4-state Potts model on the pyrochlore lattice, with J₁ and J₃

The infinite pyrochlore lattice has sites (0,0,0), (1,1,0), (1,0,1), (0,1,1), repeated with periods (2,2,0), (2,0,2) and (0,2,2), with metric R² = x² + y² + z². Each site has one of 4 colours s, and H = Σ J δ(sᵢ, sⱼ), counting each pair once, with couplings labelled by symmetry class.

class | R² | example | pairs per site
1 | 2 | (0,0,0) to (1,1,0) | 3
3 | 8 | (0,0,0) to (−2,2,0), no site at its midpoint | 3

Bound the ground-state energy per site, E₀, for (J₁, J₃) = (−1, 1) and (−2, 1).

With spatial averages P = ⟨δ(sᵢ, sⱼ)⟩, the energy per site is E = 3J₁P₁ + 3J₃P₃. An inequality that holds in every state of a small cluster can be averaged over all the cluster's symmetry images. That makes it a linear constraint on these moments in any configuration, periodic or not. Below, a, b, c, … are the values on a cluster's sites, in order, and brackets give the classes of their pairs. Each step adds a constraint that the last optimum violates, and minimizes E again. The steps were picked from a wider search, with the final certificate known.

For (−1, 1), E = −3P₁ + 3P₃. Term by term, E ≥ −3 at the moments (P₁, P₃) = (1, 0).
On the 4-site cluster a (2,0,2), b (1,0,1), c (1,1,0), d (2,2,0) [ab, bc, cd in class 1; da in 3], one of a = b, b = c, c = d, d ≠ a must fail. Their failure rates obey 3(1 − P₁) + (P₃) ≥ 1, or L₁ = 2 − 3P₁ + P₃ ≥ 0. It was −1 at the last optimum; now linear programming gives E ≥ −2 at (2/3, 0).
On the triangle a (−1,−1,0), b (0,0,0), c (1,0,1) [ab, bc in 1; ac in a further class 2, with R² = 6], weights 1, −1, 1 give ⟨Σ N²⟩ = 3 − 4P₁ + 2P₂ ≥ 1, or 1 − 2P₁ + P₂ ≥ 0. Here N is the total weight of the sites of one colour, and 4 integers with a given sum have the least Σ N² when as equal as possible. On the tetrahedron a (0,0,0), b (−2,2,0), c (0,1,1), d (−2,0,2) [ac in 1; bc, cd in 2; ab, ad, bd in 3], weights 1, 1, −1, 1 give ⟨Σ N²⟩ = 4 − 2P₁ + 6P₃ − 4P₂ ≥ 1+1, or 1 − P₁ + 3P₃ − 2P₂ ≥ 0. Adding these two with weights 2 and 1 cancels P₂ and leaves L₂ = 3 − 5P₁ + 3P₃ ≥ 0. It was −1/3; now E ≥ −9/5 at (3/5, 0).
The certificate is E + 9/5 = (3/5)L₂ + (6/5)P₃, in which no term is negative. From above, a search of periodic cells suggests colour 1 at (0,0,0), (1,1,0), (2,2,0), (3,3,0), (1,0,1), (0,1,1), (3,0,3), (0,3,3); colour 2 at (2,1,−1), (2,3,1), (−2,0,2), (−1,1,2), (0,2,2), (1,3,2), (−1,0,3), (1,0,5); colour 3 at (−2,2,0), (−1,3,0), (2,−1,1), (−1,2,1), (2,0,2), (2,1,3), (1,2,3), (1,1,4); otherwise colour 4, with periods (4,4,0), (4,0,4), (0,4,4) (32-site cell). Per cell 56 of 96 and 0 of 96 pairs are alike, and the moments are (7/12, 0), so −9/5 ≤ E₀ ≤ −7/4. The gap, (3/5)·(1/12) = 1/20, comes from L₂ = 1/12. The search did not close it.
Relative to the ordering energy (a uniformly random configuration’s energy minus this one’s), 7/4, the gap went 71%, 14%, 2.9%, and dropping one constraint widens it to 14% (L₂). The simpler choice of colour 1 at (0,0,0), (1,1,0), (1,5,0), (1,0,1), (0,1,1), (0,2,2), (1,2,3), (0,3,3); otherwise colour 2, with periods (2,0,2), (2,4,−2), (−2,4,2) (16-site cell) has moments (3/4, 1/3), so the certificate's nonzero terms are L₂ = 1/4 and P₃ = 1/3, and it lies (3/5)·(1/4) + (6/5)·(1/3) = 11/20 above the lower bound.

For (−2, 1), E = −6P₁ + 3P₃. With L₁ and L₂, E ≥ −15/4 at (3/4, 1/4).
On a (1,1,0), b (2,2,0), c (1,0,1), d (0,1,1), e (3,2,1), f (2,3,1), g (2,0,2), k (3,1,2), l (0,2,2), m (1,3,2), with [ab] for δ(a, b), add these lines, whose means follow the arrows:
  −2([ac] + [ad] + [be] + [bf] + [gk] + [lm]) − 4([cd] + [ef]) − 5([cg] + [dl] + [ek] + [fm]) − 6[ab] → −46P₁
  4([gl] + [km]) + 3([ak] + [am] + [bg] + [bl]) + [ce] + [df] → 22P₃
Over 4¹⁰ states the least sum is −28, so L₃ = 14 − 23P₁ + 11P₃ ≥ 0. It was −1/2; now E ≥ −51/14 at (9/14, 1/14).
The certificate is E + 51/14 = (3/14)L₂ + (3/14)L₃. Take colour 1 at (0,0,0), (1,1,0), (1,5,0), (1,0,1), (0,1,1), (0,2,2), (1,2,3), (0,3,3); otherwise colour 2, with periods (2,0,2), (2,4,−2), (−2,4,2) (16-site cell). Per cell 36 of 48 and 16 of 48 pairs are alike, and the moments are (3/4, 1/3), so −51/14 ≤ E₀ ≤ −7/2. The gap, (3/14)·(1/4) + (3/14)·(5/12) = 1/7, comes from L₂ = 1/4 and L₃ = 5/12. The search did not close it.
Relative to the ordering energy, −3/4 + 7/2 = 11/4, the gap went 9.1%, 5.2%, and dropping one constraint widens it to 5.5% (L₂) or 9.1% (L₃). The simpler choice of colour 1 everywhere has moments (1, 1), so the certificate's nonzero terms are L₂ = 1 and L₃ = 2, and it lies (3/14)·1 + (3/14)·2 = 9/14 above the lower bound.

The searches whose results were kept took 0.3 s.